Casimir bounds for Fe₁₆ as a closed ladder of 8 rungs with crossed diagonals

All 16 sites are Fe³⁺ (s = 5/2). H = Σ J Sᵢ·Sⱼ over 40 bonds (model values, cm⁻¹):
J = 60 on 1–9, 2–10, 3–11, 4–12, 5–13, 6–14, 7–15, 8–16
J = 50 on 1–2, 1–8, 2–3, 3–4, 4–5, 5–6, 6–7, 7–8, 9–10, 9–16, 10–11, 11–12, 12–13, 13–14, 14–15, 15–16
J = 10 on 1–10, 1–16, 2–9, 2–11, 3–10, 3–12, 4–11, 4–13, 5–12, 5–14, 6–13, 6–15, 7–14, 7–16, 8–9, 8–15
Bound E₀, the lowest of its 2.8×10¹² energies, by splitting H into solvable pieces.

Bounds, including those in the coupled state's steps, are rounded outwards (lower ones down, upper ones up). Gaps, the slack and its shares come from the printed numbers.

If H is a sum of pieces, E₀ is at least the sum of their lowest eigenvalues. S(A) sums the spins on the sites A, so S(A)² = Σ s(s+1) + 2Σ Sᵢ·Sⱼ. Two such spins of sizes a and b, coupled to c (written a ⊗ b → c), have S(A)·S(B) = [c(c+1) − a(a+1) − b(b+1)]/2. Images are under the 32 symmetries generated by (2 8)(3 7)(4 6)(10 16)(11 15)(12 14), (1 2 3 4 5 6 7 8)(9 10 11 12 13 14 15 16) and (1 9)(2 10)(3 11)(4 12)(5 13)(6 14)(7 15)(8 16).

Minimizing each bond, E₀ ≥ −16×50×(5/2)×(5/2 + 1) − 8×60×(5/2)×(5/2 + 1) − 16×10×(5/2)×(5/2 + 1) = −12600. That would need S₁·S(2,8,9,10,16) = −5×8.75 = −43.75, below its minimum −33.75.

A star is a site with some of its neighbours. A linear program shares the couplings among stars:
  20 S₁·S(2,8,9) ≥ −20×(5/2)×(15/2 + 1) = −425 [16 images]
  5 S₁·S(2,9,16) ≥ −5×(5/2)×(15/2 + 1) = −106.25 [32 images]
Pairs in several pieces get their full J: 2×20 + 2×5 = 50 on 1–2; 2×20 + 4×5 = 60 on 1–9; 2×5 = 10 on 1–10 (and pairs equivalent by symmetry). So E₀ ≥ −16×425 − 32×106.25 = −10200. No weights do better: ⟨Sᵢ·Sⱼ⟩ = −6.25 on 1–2, 1–10; −8.75 on 1–9 (and images) obeys all such inequalities at this energy. But it makes S(1,2,9,10)² = 35 + 2×(−4×6.25 − 2×8.75) = −50, below its minimum 0.

Adding triangles and tetrahedra:
  20 S₁·S(2,8,9) ≥ −20×(5/2)×(15/2 + 1) = −425 [16 images]
  5 S(1,2,9,10)² ≥ 0 [8 images]
Pairs in several pieces get their full J: 2×20 + 10 = 50 on 1–2; 2×20 + 2×10 = 60 on 1–9 (and pairs equivalent by symmetry). Subtract the squares' s(s+1) terms, 160×8.75 = 1400. So E₀ ≥ −16×425 − 1400 = −8200. Bicliques such as S(1,9)·S(2,8,10,16) gain nothing.

Any state's mean energy bounds E₀ from above. A collinear state with 2, 4, 6, 8, 9, 11, 13, 15 down frustrates 16 bonds and gives −8×375 − 16×312.5 + 16×62.5 = −7000. In a coupled state Sᵢ acts as gᵢS(A) (projection theorem), with g = 1 at first. Joining A to B adds the energy K times the product S(A)·S(B), where K = Σ J gᵢgⱼ over the bonds between them:
  Align S(1,7,16) to 15/2: g = 1/3, inner bonds 2×10×6.25 = 125.
  Align S(3,12) to 5: g = 1/2, inner bonds 10×6.25 = 62.5.
  Align S(6,13,15) to 15/2: g = 1/3, inner bonds 2×10×6.25 = 125.
  S(1,7,16) with S₈, 15/2 ⊗ 5/2 → 5: product (30 − 63.75 − 8.75)/2 = −21.25, K = 2×50×(1/3) + 60×(1/3) = 160/3, energy −3400/3; g scales by (63.75 − 21.25)/30 = 17/12 and −5/12.
  S(6,13,15) with S₁₄, 15/2 ⊗ 5/2 → 5: product (30 − 63.75 − 8.75)/2 = −21.25, K = 60×(1/3) + 2×50×(1/3) = 160/3, energy −3400/3; g scales by (63.75 − 21.25)/30 = 17/12 and −5/12.
  S₄ with S(6,13,14,15), 5/2 ⊗ 5 → 15/2: product (63.75 − 8.75 − 30)/2 = 12.5, K = 10×(17/36) = 85/18, energy 2125/36; g scales by (8.75 + 12.5)/63.75 = 1/3 and 2/3.
  S(1,7,8,16) with S₁₀, 5 ⊗ 5/2 → 15/2: product (63.75 − 30 − 8.75)/2 = 12.5, K = 10×(17/36) = 85/18, energy 2125/36; g scales by (30 + 12.5)/63.75 = 2/3 and 1/3.
  S(1,7,8,10,16) with S₉, 15/2 ⊗ 5/2 → 5: product (30 − 63.75 − 8.75)/2 = −21.25, K = 60×(17/54) + 10×(−5/18) + 50×(1/3) + 50×(17/54) = 1310/27, energy −55675/54; g scales by (63.75 − 21.25)/30 = 17/12 and −5/12.
  S(4,6,13,14,15) with S₅, 15/2 ⊗ 5/2 → 5: product (30 − 63.75 − 8.75)/2 = −21.25, K = 50×(1/3) + 50×(17/54) + 60×(17/54) + 10×(−5/18) = 1310/27, energy −55675/54; g scales by (63.75 − 21.25)/30 = 17/12 and −5/12.
  S(1,7,8,9,10,16) with S(3,12), 5 ⊗ 5 → 10: product (110 − 30 − 30)/2 = 25, K = 10×(17/36)×(1/2) = 85/36, energy 2125/36; g scales by 1/2 and 1/2.
  S(1,3,7,8,9,10,12,16) with S₁₁, 10 ⊗ 5/2 → 15/2: product (63.75 − 110 − 8.75)/2 = −27.5, K = 60×(1/4) + 50×(17/72) + 50×(1/4) = 1415/36, energy −77825/72; g scales by (110 − 27.5)/63.75 = 22/17 and −5/17.
  S(1,3,7…12,16) with S₂, 15/2 ⊗ 5/2 → 5: product (30 − 63.75 − 8.75)/2 = −21.25, K = 50×(187/648) + 50×(11/34) + 10×(−55/204) + 60×(11/36) + 10×(−5/17) > 43.3015, energy < −920.15; g scales by (63.75 − 21.25)/30 = 17/12 and −5/12.
  S(1,2,3,7…12,16) with S(4,5,6,13,14,15), 5 ⊗ 5 → 0: product (0 − 30 − 30)/2 = −30, K > 56.1062, energy < −1683.18.
So E₀ ≤ 2×125 + 62.5 − 2×3400/3 + 3×2125/36 − 2×55675/54 − 77825/72 − 920.15 − 1683.18 < −7523.3, with S = 0.

method | certified E₀ | relative gap to −7864.5
40 bonds | ≥ −12600.0 | 60%
+ 416 stars | ≥ −10200.0 | 30%
+ 40 triangles and tetrahedra | ≥ −8200.0 | 4.3%
+ 96 bicliques | ≥ −8200.0 | 4.3%
+ mixtures of S(A)², S(B)², S(A)·S(B) on pairs, ≤ 6 connected sites, stars or bicliques (<0.1 s) | ≥ −8200.0 | 4.3%
SDP, ⟨O†O⟩ ≥ 0 for O linear in the spins (9 moments, <0.1 s) | ≥ −9800.1 | 25%
SDP, O quadratic (296 moments, 0.4 s) | ≥ −7882.5 | 0.23%
collinear | ≤ −7000.0 | 11%
coupled | ≤ −7523.3 | 4.3%
matrix-product state (80 multiplets kept, S = 0, 3 s) | ≤ −7864.5 | 0

Uncertified ⟨Sᵢ·Sⱼ⟩, averaged over images, in the matrix-product state (coupled state in brackets): −6.77 (−6.61) on 1–2, −7.10 (−6.61) on 1–9, 5.99 (5.88) on 1–10. The last split's slack, −7864.5 + 8200 = 335.5, divides among its pieces by how far their means in that state (from unrounded correlations) exceed their minima:
piece | mean | minimum | share with images
20 S₁·S(2,8,9) | −412.75 | −425 | 58%
5 S(1,2,9,10)² | 17.4 | 0 | 41%
Rounding makes the shares total 99%.